A donor and its image at an impenetrable interface

Let r₁ and r₂ be the distances from z = −0.5 and z = 0.5 on the axis. An electron is kept to z > 0, with ψ = 0 on the boundary and H = −½∇² − 0.5/r₁ − 1/r₂ (its own image is neglected), in effective atomic units. Enclose E, the lowest level with L_z = 1, in the 3D continuum.

Bounds are rounded outwards (lower ones down, upper ones up), as are the least and greatest ratios before they are added. Gaps come from the printed numbers.

Removing the wall and merging the charges gives E ≥ −9/32. Dropping the image and moving the wall up to the nucleus instead gives E ≤ −1/18.

With ξ, η = (r₁ ± r₂) and ψ = (x + iy) f(ξ)g(η), 2r₁r₂(H − ε)ψ/ψ = α(ξ) + β(η), where
  αf = (1 − ξ²)f″ − 4ξf′ − (½εξ² + 1.5ξ)f,
  βg = (η² − 1)g″ + 4ηg′ + (½εη² − ½η)g.
For positive f and g that vanish at the wall, min α + min β ≥ 0 proves E ≥ ε, and max α + max β ≤ 0 proves E ≤ ε, since (H − ε)ψ/ψ then has one sign (Barta). Write ε = −p²/0.5. Put t = (ξ − 1)/(ξ + 1) in f and η = 1 − t in g, with derivatives in t from now on. The form f = e^(−pξ)(ξ + 1)^σ u(t), with σ = 0.75/p − 2, keeps α bounded. When a quotient's numerator and denominator are expanded in t^j(1 − t)^(n − j), it is a weighted mean of the ratios of their coefficients.

At p = 0.258:
  1849αu = −(1849t − 3698t² + 1849t³)u″ − (3698 − 2252.168t − 3354t²)u′ − (4096.255164 + 3198t)u,
  u = 3 + 2t,
  α = (−19684.765492 − 13282.174328t + 312t²)/[1849(3 + 2t)],
  with ratios −19684.765492/5547 ≈ −3.5487, −52651.705312/14792 ≈ −3.5595, −32654.93982/9245 ≈ −3.5322.
  βg = −(2t − t²)g″ − (4 − 4t)g′ − (0.566564 − 0.633128t + 0.066564t²)g, and a finite β needs g″(1) = 0,
  g = (1 − t)(22 − 2t + t²) = 22 − 24t + 3t² − t³,
  β = (83.535592 − 20.938056t + 14.702772t² + 0.766256t³ − 0.066564t⁴)/(22 − 2t + t²),
  with ratios 83.535592/22 ≈ 3.7971, 313.204312/86 ≈ 3.6419, 453.102156/127 ≈ 3.5677, 301.5/84 ≈ 3.5893, 78/21 ≈ 3.7143.
Since −3.560 + 3.567 > 0, E ≥ −0.13313.

At p = 0.254:
  16129αu = −(16129t − 32258t² + 16129t³)u″ − (32258 − 17911.064t − 30734t²)u′ − (37499.857436 + 30008t)u,
  u = 4 + 3t,
  α = (−246773.429744 − 178798.380308t + 2178t²)/[16129(4 + 3t)],
  with ratios −246773.429744/64516 ≈ −3.825, −672345.239796/177419 ≈ −3.790, −423393.810052/112903 ≈ −3.750.
  βg = −(2t − t²)g″ − (4 − 4t)g′ − (0.564516 − 0.629032t + 0.064516t²)g,
  g = (1 − t)(31 − t − t² + t³) = 31 − 32t + 2t³ − t⁴,
  β = (110.500004 + 20.064508t − 50.064512t² + 26.870968t³ + 0.693548t⁴ − 0.064516t⁵)/(31 − t − t² + t³),
  with ratios 110.500004/31 ≈ 3.565, 572.564528/154 ≈ 3.718, 1135.19356/305 ≈ 3.722, 1102.06452/302 ≈ 3.649, 537/150 ≈ 3.580, 108/30 ≈ 3.600.
Since −3.75 + 3.73 < 0, E ≤ −0.12903.

Polynomials fitted to flatten α and β do better, and are checked exactly. Numerical solutions guide the fits and each ε. The ranges are taken at ε ≈ E, and gaps are relative to the free level's binding 1/8 for charge 1.
degree | range of α | range of β | lower | upper | relative gap | seconds
2 | 3.0e-5 | 0.57 | −0.136 | −0.124 | 0.096 | 0.1
3 | 1.2e-6 | 0.12 | −0.1315 | −0.1290 | 0.020 | 0.1
4 | 8.3e-8 | 0.036 | −0.13126 | −0.13058 | 0.0054 | 0.1
6 | 2.0e-9 | 0.0016 | −0.130953 | −0.130923 | 2.4e-4 | 0.2
8 | 8.1e-11 | 6.8e-5 | −0.1309392 | −0.1309378 | 1.1e-5 | 0.2
11 | 1.6e-12 | 5.3e-7 | −0.130938509 | −0.130938498 | 8.8e-8 | 0.2
α and β approach the separation constants −3.659 and 3.659 (uncertified).

Varying the nucleus's z:
nucleus's z | lower | upper
0.35 | −0.12900 | −0.12899
0.45 | −0.13028 | −0.13027
0.5 | −0.13094 | −0.13093
0.7 | −0.13373 | −0.13372